Bounds on the spin states of a linear trimer of e_g ions with seven electrons

The cluster has six orbitals and seven electrons, with model parameters in eV:
- ions A, B and C: orbitals z² and x²−y² at ε = 0; U = 1.5, J = 0.3
Each atom has Σ εᵢnᵢ + U Σ nᵢ↑nᵢ↓, plus Kanamori's (U − 5J/2)nᵢnⱼ − 2J Sᵢ·Sⱼ + J(c†ᵢ↑c†ᵢ↓cⱼ↓cⱼ↑ + h.c.) for each pair of its orbitals. The hopping −t Σσ (c†ᵢσ cⱼσ + h.c.) has t = 1.4 for A(z²)–B(z²) and B(z²)–C(z²); t = 0.7 for A(x²−y²)–B(x²−y²) and B(x²−y²)–C(x²−y²).

E(S) is this finite model's lowest energy with total spin S, measured from 4.2 eV, the rounded minimum without hopping. Which spin is lowest, and how much of the Hilbert space does a proof need?

Bounds are rounded outwards (lower ones down, upper ones up). Unless stated otherwise, differences and percentages come from the printed numbers.

Write n(s) for an atom with n electrons and spin s. The atomic multiplets used below are
- A, B and C: 1(1/2) at 0; 2(1) at 0.6; 2(0) at 1.2 and 1.8; 3(1/2) at 3; 4(0) at 6

Sort the states of spin S into classes by the multiplet on each atom, merging classes that differ by a symmetry of the bond pattern. If a state's parts have lengths xₖ, then ⟨H⟩ ≥ Σ fₖxₖ² − 2Σ τₖₗxₖxₗ, where fₖ is class k's atomic energy and τₖₗ, for l < k, is the norm of the hopping between two classes. So this comparison matrix's lowest eigenvalue bounds E(S) from below. H also conserves the parity of the electron count in each of {A(z²), B(z²), C(z²)} and {A(x²−y²), B(x²−y²), C(x²−y²)}, so each parity sector can have its own matrix, and E(S) is at least the least of their bounds. Numerically a lowest state lies in (even, odd) for S = 1/2 and 5/2 and (odd, even) for S = 3/2. There the matrix has 29 classes for S = 1/2, 13 classes for S = 3/2 and two classes for S = 5/2, of which the table lists the main ones.

class | A B C | f | τ to earlier rows, S = 1/2 | τ to earlier rows, S = 3/2 | τ to earlier rows, S = 5/2 | x² at the bound, S = 1/2 | true weight
1 | 2(1) 3(1/2) 2(1) | 0 | – | – | – | 0.027 | 0.067
2 | 3(1/2) 2(1) 2(1) | 0 | 1.71 to 1 | 0.926 to 1 | 1.98 to 1 | 0.120 | 0.259
3 | 2(1) 3(1/2) 2(0) | 0.6 | 1.36 to 2 | 1.36 to 2 | no such state | 0.063 | 0.077
4 | 3(1/2) 2(0) 2(1) | 0.6 | 1.57 to 1, 1.05 to 3 | 1.75 to 1, 1.05 to 3 | no such state | 0.048 | 0.036
5 | 3(1/2) 2(1) 2(0) | 0.6 | 0.700 to 3 | 1.40 to 3 | no such state | 0.054 | 0.025
6 | 2(1) 3(1/2) 2(0) | 1.2 | 0.606 to 2, 0.783 to 4 | 1.21 to 2, 0.783 to 4 | no such state | 0.022 | 0.023
7 | 3(1/2) 2(0) 2(0) | 1.2 | 1.36 to 3 | no such state | no such state | 0.061 | 0.080
8 | 3(1/2) 2(0) 2(1) | 1.2 | 0.700 to 1, 0.783 to 3, 0.700 to 6 | 1.57 to 1, 0.783 to 3, 0.350 to 6 | no such state | 0.028 | 0.013
9 | 3(1/2) 2(1) 2(0) | 1.2 | 0.350 to 6 | 1.40 to 6 | no such state | 0.029 | 0.006
10 | 3(1/2) 1(1/2) 3(1/2) | 1.8 | 2.47 to 2, 1.36 to 4, 1.36 to 5, 1.82 to 7, 1.16 to 8, 1.31 to 9 | 1.71 to 2, 1.57 to 4, 1.57 to 5, 1.48 to 8, 1.21 to 9 | no such state | 0.127 | 0.148
11 | 3(1/2) 2(0) 2(0) | 1.8 | 1.21 to 3, 1.36 to 10 | no such state | no such state | 0.033 | 0.007
12 | 3(1/2) 3(1/2) 1(1/2) | 1.8 | 1.92 to 2, 1.11 to 4, 1.11 to 5, 1.48 to 7, 1.11 to 8, 1.11 to 9, 1.11 to 11 | 1.57 to 2, 1.11 to 4, 1.11 to 5, 1.11 to 8, 1.11 to 9 | no such state | 0.166 | 0.107
13 | 2(1) 4(0) 1(1/2) | 2.4 | 0.990 to 1, 1.11 to 3, 0.990 to 6, 1.57 to 12 | 2.21 to 1, 1.11 to 3, 0.495 to 6, 1.57 to 12 | no such state | 0.016 | 0.021
14 | 4(0) 1(1/2) 2(1) | 2.4 | 0.857 to 2, 1.11 to 4, 0.990 to 8 | 1.71 to 2, 1.11 to 4, 0.495 to 8 | no such state | 0.015 | 0.024
the rest | … | … | … | … | … | 0.191 | 0.107

With their entries unrounded, the whole matrices' lowest eigenvalues are at least −7.148, −5.331 and −1.980. Next, keep all states below a cut in f. Alone they give an upper bound. Keeping their coupling to the rest, whose own block is replaced by floors from its comparison matrix, gives a lower bound. For S = 1/2 the cuts keep 36 and 162 of 210 states. The last row is a verified diagonalization, and the others took 0.3 s in all.

method | E(1/2) | E(3/2) | E(5/2)
classes by charge alone | ≥ −5.852 | ≥ −4.868 | ≥ −1.980
classes by multiplet | ≥ −7.537 | ≥ −5.914 | ≥ −1.980
classes by multiplet and parity | ≥ −7.148 | ≥ −5.331 | ≥ −1.980
cut at 1 eV | [−7.059, −1.993] | [−4.859, −2.012] | [−1.980, −1.979]
cut at 3 eV | [−4.563, −4.130] | [−3.978, −3.977] | [−1.980, −1.979]
all states | [−4.5050, −4.5049] | [−3.9774, −3.9773] | [−1.9799, −1.9798]

For S = 1/2 the multiplet bound in the sector shown misses the last row's upper end by 2.6431 eV, or 59% of |E(1/2)|, which measures the gain from hopping. Making the true state's couplings between classes all negative accounts for 6% of the unrounded slack; that part is interference around loops of classes. Finer classes needn't help: for S = 1/2 and 3/2, splitting the charge classes by multiplet lowers the bound. The ground state is a doublet, and the quartet is 527.5 to 527.7 meV higher. Given its upper bound, the rows down to the cut at 3 eV already exclude the other spins shown.

With every hopping scaled, the bound by multiplet and parity and a numerical eigenvector give these brackets.

factor | E(1/2) | E(3/2) | E(5/2) | width/|E(1/2)|
0.25 | [−1.024, −0.669] | [−0.899, −0.591] | [−0.49498, −0.49497] | 53%
0.5 | [−2.929, −1.799] | [−2.268, −1.632] | [−0.98995, −0.98994] | 63%
1.5 | [−11.459, −7.367] | [−8.457, −6.403] | [−2.96985, −2.96984] | 56%
2 | [−15.795, −10.278] | [−11.599, −8.853] | [−3.95980, −3.95979] | 54%